Boundary terms in a cluster bound for the Hubbard model on the Shastry–Sutherland lattice at n = 3/4

Spin-½ electrons move on an infinite two-dimensional lattice with sites A, B, C and D in each cell. Each cell's bonds, with the far end's cell offset in brackets, are of two types:
  α (sides): A–B, A–C, B–D, C–D, B–A(1,0), D–C(1,0), C–A(0,1), D–B(0,1)
  β (dimers): A–D, B–C(1,−1)
Each site has five bonds.

  H = −Σ_bonds t T_ij + Σ_sites U d_i,

with T_ij = Σ_σ (c†_iσ c_jσ + h.c.), n_i = n_i↑ + n_i↓ and d_i = n_i↑ n_i↓. Here t = 1 and U = 8. There are n = 3/4 electrons per site, or 3 per cell, and e is the ground-state energy per site.

Take the cluster A00 B00 C00 D00 B01 C10, with sites numbered 1 to 6 in that order. Sites are named by position, so B10 is site B of cell (1,0). Which equalities between the means of equivalent operators raise its lower bound on e most, starting from equal weights?

Bounds are rounded outwards (lower ones down, upper ones up). Gaps and percentages come from the printed numbers.

Averaging a ground state over the lattice's symmetries keeps its energy and gives equivalent terms equal means. All sites are equivalent. So if a cluster operator h has the same total coefficient, for each type of term, as one cell of H − μ Σ n_i, then 4e − 3μ = ⟨h⟩, which is at least the lowest level λ of h over all sectors of particle number and Sᶻ. Each bound has its own best μ, and a cluster's means refer to a mixture of the lowest states of h with the right density. The cluster has the bonds α 12 13 24 34 45 46, β 14 56. Equal weights give
  h = −(4/3)(T_12 + T_13 + T_24 + T_34 + T_45 + T_46) − (T_14 + T_56) + (16/3)(d_1 + d_2 + d_3 + d_4 + d_5 + d_6) − μ[(2/3)(n_1 + n_2 + n_3 + n_4 + n_5 + n_6)],
and e ≥ −1.8275 at μ ≈ 1.34. The largest sector has 400 states. Some of the means that should agree are (uncertified)
  d_1 0.062, d_2 0.039, d_4 0.076, d_5 0.049;
  T_12 1.021, T_24 0.672, T_45 0.935;
  T_14 0.727, T_56 1.255;
  n_1 0.741, n_2 0.726, n_4 0.709, n_5 0.799.

Upper bounds come from trial states. Uncorrelated sites, filled at random so as to minimize just the on-site terms, have energy 0. A Hartree–Fock state in a doubled cell (local spins up to 0.30, hardly any net spin) gives e ≤ −0.9462. Separate strips holding 13/15 of the bonds, in matrix-product states of bond dimension 120, give e ≤ −1.1073. A gap is the distance from a lower bound to −1.1073, relative to the energy 1.1073 gained over the uncorrelated sites.

If operators F and G are equivalent in the lattice, a multiple of F − G may be added to h, and the best one forces ⟨F⟩ = ⟨G⟩. Below, operators are averaged over the permutations generated by (5 6) and (2 3). We write S_i for the spin at i, X_ij = Σ_σ (c†_iσ c_jσ + h.c.) n_i,−σ, Y_ij = Σ_σ (c†_iσ c_jσ + h.c.)(n_i,−σ − n_j,−σ)², S_ij = ½ c†_i σ c_j + h.c. (σ being the Pauli matrices) and R_kij = c†_k↑ c†_k↓ (c_i↓ c_j↑ + c_j↓ c_i↑) + h.c. For the five types of operator whose means disagree most, among simple ones on up to three orbitals, imposing just the most violated relation gives
  Y_56 − Y_14, with mean 0.542: e ≥ −1.7667;
  T_56 − T_14, with mean 0.528: e ≥ −1.7811;
  n_4 T_56 − n_2 T_14, with mean 0.378: e ≥ −1.7853;
  T_12 − T_24, with mean 0.349: e ≥ −1.7810;
  S_1·S_4 − S_5·S_6, with mean 0.319: e ≥ −1.7083.
Each step below makes such trials and keeps the best, reoptimizing all coefficients. An arrow is a translation, and ~ another symmetry.
step | F | G | their sites | ⟨F⟩, ⟨G⟩ before | both after | lower bound | its rise as a share of the starting gap
1 | S_1·S_4 | S_5·S_6 | A00 D00 ~ B01 C10 | −0.071, −0.390 | −0.140 | −1.7083 | 17%
2 | T_12 | T_24 | A00 B00 ~ B00 D00 | 0.996, 0.622 | 0.785 | −1.6665 | 5.8%
3 | n_4 T_12 | n_5 T_46 | D00 A00 B00 ~ B01 D00 C10 | 0.497, 0.345 | 0.479 | −1.6522 | 2.0%
4 | X_41 | X_14 | D00 A00 ~ A00 D00 | 0.312, 0.189 | 0.255 | −1.6440 | 1.1%
5 | S_2·S_4 | S_1·S_2 | B00 D00 ~ A00 B00 | −0.078, −0.182 | −0.112 | −1.6386 | 0.7%
6 | n_5 n_6 | n_1 n_4 | B01 C10 ~ A00 D00 | 0.696, 0.450 | 0.458 | −1.6357 | 0.4%
7 | X_42 | X_12 | D00 B00 ~ A00 B00 | 0.248, 0.192 | 0.230 | −1.6275 | 1.1%
8 | d_4 | d_5 | D00 ~ B01 | 0.071, 0.035 | 0.053 | −1.6144 | 1.8%
9 | T_56 | T_14 | B01 C10 ~ A00 D00 | 1.029, 0.798 | 0.891 | −1.5838 | 4.2%
10 | R_214 | R_456 | B00 A00 D00 ~ D00 B01 C10 | 0.143, 0.083 | 0.121 | −1.5759 | 1.1%
11 | S_5·S_46 | S_1·S_24 | B01 D00 C10 ~ A00 B00 D00 | −0.163, −0.207 | −0.186 | −1.5703 | 0.8%
12 | n_2 | n_4 | B00 ~ D00 | 0.810, 0.707 | 0.738 | −1.5667 | 0.5%

At step 3 the largest mismatch, 0.177 between n_2 and n_5, would have gained 0.0046, against 0.0143 for the one kept. Steps 1, 3, 4, 5, 6, 7, 10 and 11 bring in operators that h did not contain. Rounded to three decimals, the final certificate, at μ = 1.132, adds to h
  0.266(S_1·S_4 − S_5·S_6) + 1.436(T_12 − T_24) − 0.072(n_4 T_12 − n_5 T_46) − 0.298(X_41 − X_14) + 0.538(S_2·S_4 − S_1·S_2) + 0.83(n_5 n_6 − n_1 n_4) + 0.21(X_42 − X_12) + 8.875(d_4 − d_5) + 1.22(T_56 − T_14) + 0.791(R_214 − R_456) + 1.04(S_5·S_46 − S_1·S_24) + 0.277(n_2 − n_4).
With 0, 1, 2, … electrons the lowest levels are about 0.00, −5.31, −8.87, −9.55, −9.663, −9.663, −9.30, −8.22, −6.11, −1.96, 2.80, 9.89, 22.94. The proved minimum gives e ≥ [−9.6629 + 1.132 × 3]/4 ≥ −1.5668. A separate certificate, not shown, has less rounded coefficients, and its own minimum over all particle numbers gives −1.5667.

Optimizing the weights of H's terms imposes 9 relations and gives −1.5530. Whole families, with P_ij = c†_i↑ c†_i↓ c_j↓ c_j↑ + h.c., add to that:
family | more relations | lower bound | share of that gap closed
+ X_ij | 7 | −1.5218 | 7.0%
+ S_k·S_ij | 5 | −1.5325 | 4.6%
+ R_kij | 5 | −1.5331 | 4.5%
+ n_i d_j | 7 | −1.5380 | 3.4%
+ n_k S_i·S_j | 5 | −1.5410 | 2.7%
+ d_k S_i·S_j | 5 | −1.5418 | 2.5%
+ S_i·S_j | 3 | −1.5454 | 1.7%
+ d_k T_ij | 5 | −1.5461 | 1.5%
+ n_k T_ij | 5 | −1.5485 | 1.0%
+ Y_ij | 3 | −1.5502 | 0.6%
+ d_i d_j | 3 | −1.5509 | 0.5%
+ n_k n_i n_j | 2 | −1.5520 | 0.2%
+ n_i n_j | 3 | −1.5522 | 0.2%
+ P_ij | 3 | −1.5527 | 0.1%
+ the families on up to two orbitals together | 29 | −1.5102 | 10%
+ the families on up to three orbitals together | 61 | −1.4901 | 14%
The first eight families' largest mismatches at the optimized weights are X_21 0.253 against X_45 0.194; S_1·S_23 0.023 against S_4·S_23 −0.165; R_214 0.140 against R_456 0.083; n_5 d_4 0.020 against n_1 d_2 0.012; n_2 S_1·S_4 −0.043 against n_4 S_5·S_6 −0.192; d_2 S_1·S_4 −0.001 against d_4 S_5·S_6 −0.008; S_1·S_4 −0.130 against S_5·S_6 −0.294; d_4 T_56 0.015 against d_2 T_14 0.001.
The last row took 9 s from a warm start, and the twelve chosen relations reach 77% of its gain over their starting point.

The gap 0.3828 of the best bound splits among the terms of H by the difference of their uncertified means:
term | coefficient per site | mean in the bound | in the best trial state | part of the gap
d_i | 8 | 0.0455 | 0.0369 | −0.069
T_ij on α bonds | −2 | 0.7342 | 0.4961 | 0.476
T_ij on β bonds | −0.5 | 0.7720 | 0.8209 | −0.024

Result: −1.4901 ≤ e ≤ −1.1073, a gap of 35%. The lower bound comes from adding the families on up to three orbitals together, by a separate certificate that is not shown. The best mean-field energy found, −0.9462, is too high by 0.1611 to 0.5439.